Certified bond orders and spin densities of a C₁₀H₁₀ non-Kekulé diradical with one hexagon in the Hubbard model

The molecule is C₁₀H₁₀, with the SMILES [CH2]C(=C)c1ccccc1[CH2]. Its 10 carbons, numbered in that order, have one π orbital each, and the 10 bonds are 1–2–3, 4–5–…–10, 2–4 and 4–9. The Hamiltonian is H = −t Σ hᵢⱼ + U Σ nᵢ↑nᵢ↓, where hᵢⱼ = Σσ (c†ᵢσ cⱼσ + h.c.) hops along a bond. Here t = 1 and U = 2, so energies are in units of t.

Consider the lowest state of this finite lattice model with 10 π electrons and total spin S = Sᶻ = 1, or the equal mixture if there are several. We bound its expectation values of 12 local operators X, such as h₇₈, Sᶻ₁₀, n₁₀↑n₁₀↓ and S₇·S₈. A bond's order is ⟨hᵢⱼ⟩/2.

Bounds are rounded outwards (lower ones down, upper ones up). Ratios and percentages come from the printed numbers.

The Hückel levels are ±2.267, ±1.603, ±1.250, ±0.852 and 0 (twice), so 10 free electrons leave an open shell, with two in the two orbitals at 0. A Lanczos vector of spin 1 over 44,100 determinants shows that the lowest triplet has ⟨H⟩ ≤ −8.0904, against −7.5848 for the best determinant found, a correlation energy of 0.5056. So that triplet's ⟨X⟩ lies between the least and greatest values over all moments that obey its ceiling on ⟨H⟩, make ⟨A†B⟩ a positive semidefinite matrix, and have ⟨A†Z⟩ = 0 for Z = Σnᵢ − 10 and the total Sᶻ − 1 and S⁺. They are also invariant under particle–hole conjugation and the symmetry (1↔3). A and B run over 1, cᵢσ, nᵢ, nᵢ↑nᵢ↓, cᵢ↑cᵢ↓ and the spins Sᵢ and the families below, together with adjoints, spin-rotated images and i ↔ j.

level | added | moments | ⟨H⟩ ≥ | room under the ceiling | room/correlation energy | seconds for all X
1 | nᵢ↓cᵢ↑ on the 10 atoms | 423 | −8.4041 | 0.3137 | 62% | 3.1
2 | Sᶻᵢcⱼ↑ + S⁻ᵢcⱼ↓ on the 10 bonds | 838 | −8.2241 | 0.1337 | 26% | 14
3 | Sᶻᵢcₖ↑ + S⁻ᵢcₖ↓ on the 13 pairs i, k two bonds apart | 1770 | −8.1768 | 0.0864 | 17% | 81
4 | stationarity conditions, ⟨[H, A†B]⟩ = 0, true of any eigenstate, for A and B of the form cᵢ↑ or nᵢ↓cᵢ↑ | 1873 | −8.1756 | 0.0852 | 17% | 110

Each end of each interval on ⟨X⟩ has its own verified certificate.

X | free electrons | level 1 | level 2 | level 3 | level 4 | symmetry-averaged trial state
h₁₂ | 1.296 | [0.70, 1.40] | [0.90, 1.35] | [0.973, 1.324] | [1.033, 1.266] | 1.197
h₂₄ | 0.765 | [0.12, 1.43] | [0.34, 1.22] | [0.416, 1.122] | [0.577, 0.948] | 0.745
h₄₅ | 1.292 | [0.37, 1.68] | [0.71, 1.56] | [0.824, 1.497] | [0.946, 1.375] | 1.198
h₄₉ | 0.964 | [0.23, 1.52] | [0.51, 1.36] | [0.613, 1.295] | [0.763, 1.141] | 0.987
h₇₈ | 1.422 | [0.47, 1.78] | [0.83, 1.67] | [0.948, 1.610] | [1.064, 1.503] | 1.324
h₇₈ − h₂₄ | 0.657 | [−0.56, 1.34] | [−0.12, 1.10] | [0.046, 1.003] | [0.251, 0.803] | 0.579
Sᶻ₂ | 0.000 | [−0.27, 0.25] | [−0.24, 0.13] | [−0.214, 0.086] | [−0.144, 0.017] | −0.077
Sᶻ₁₀ | 0.267 | [−0.17, 0.50] | [0.04, 0.47] | [0.114, 0.443] | [0.160, 0.407] | 0.335
n₉↑n₉↓ | 0.250 | [0.07, 0.33] | [0.118, 0.263] | [0.132, 0.247] | [0.134, 0.245] | 0.193
n₁₀↑n₁₀↓ | 0.179 | [0.00, 0.27] | [0.028, 0.198] | [0.039, 0.173] | [0.062, 0.151] | 0.099
S₂·S₄ | −0.055 | [−0.62, 0.62] | [−0.30, 0.06] | [−0.233, 0.023] | [−0.217, 0.015] | −0.084
S₇·S₈ | −0.190 | [−0.66, 0.66] | [−0.47, −0.08] | [−0.422, −0.120] | [−0.401, −0.140] | −0.272

Level 3 proves that bond 7–8 has a higher order than 2–4 and that the interaction lowers ⟨n₁₀↑n₁₀↓⟩. No level proves that the interaction lowers ⟨S₇·S₈⟩ or that the spin density on atom 2 is negative, as in the trial state. Subtracting level 4's intervals of h₇₈ and h₂₄ would give [0.116, 0.926], 1.47 times as wide as bounding the difference itself. Stationarity narrows the intervals by 3% for n₉↑n₉↓ up to 47% for h₂₄.

A worse trial state raises the ceiling. At level 3 the interval for h₂₄ then grows like this:

ceiling raised by | room | interval | width/√room
0 | 0.0864 | [0.416, 1.122] | 2.4
0.09 | 0.1764 | [0.258, 1.260] | 2.4
0.3 | 0.3864 | [0.006, 1.465] | 2.3
1 | 1.0864 | [−0.522, 1.809] | 2.2

From the first row to the third, the width goes as the room to the power 0.48, near the ½ expected if the least energy at fixed ⟨X⟩ is quadratic in ⟨X⟩.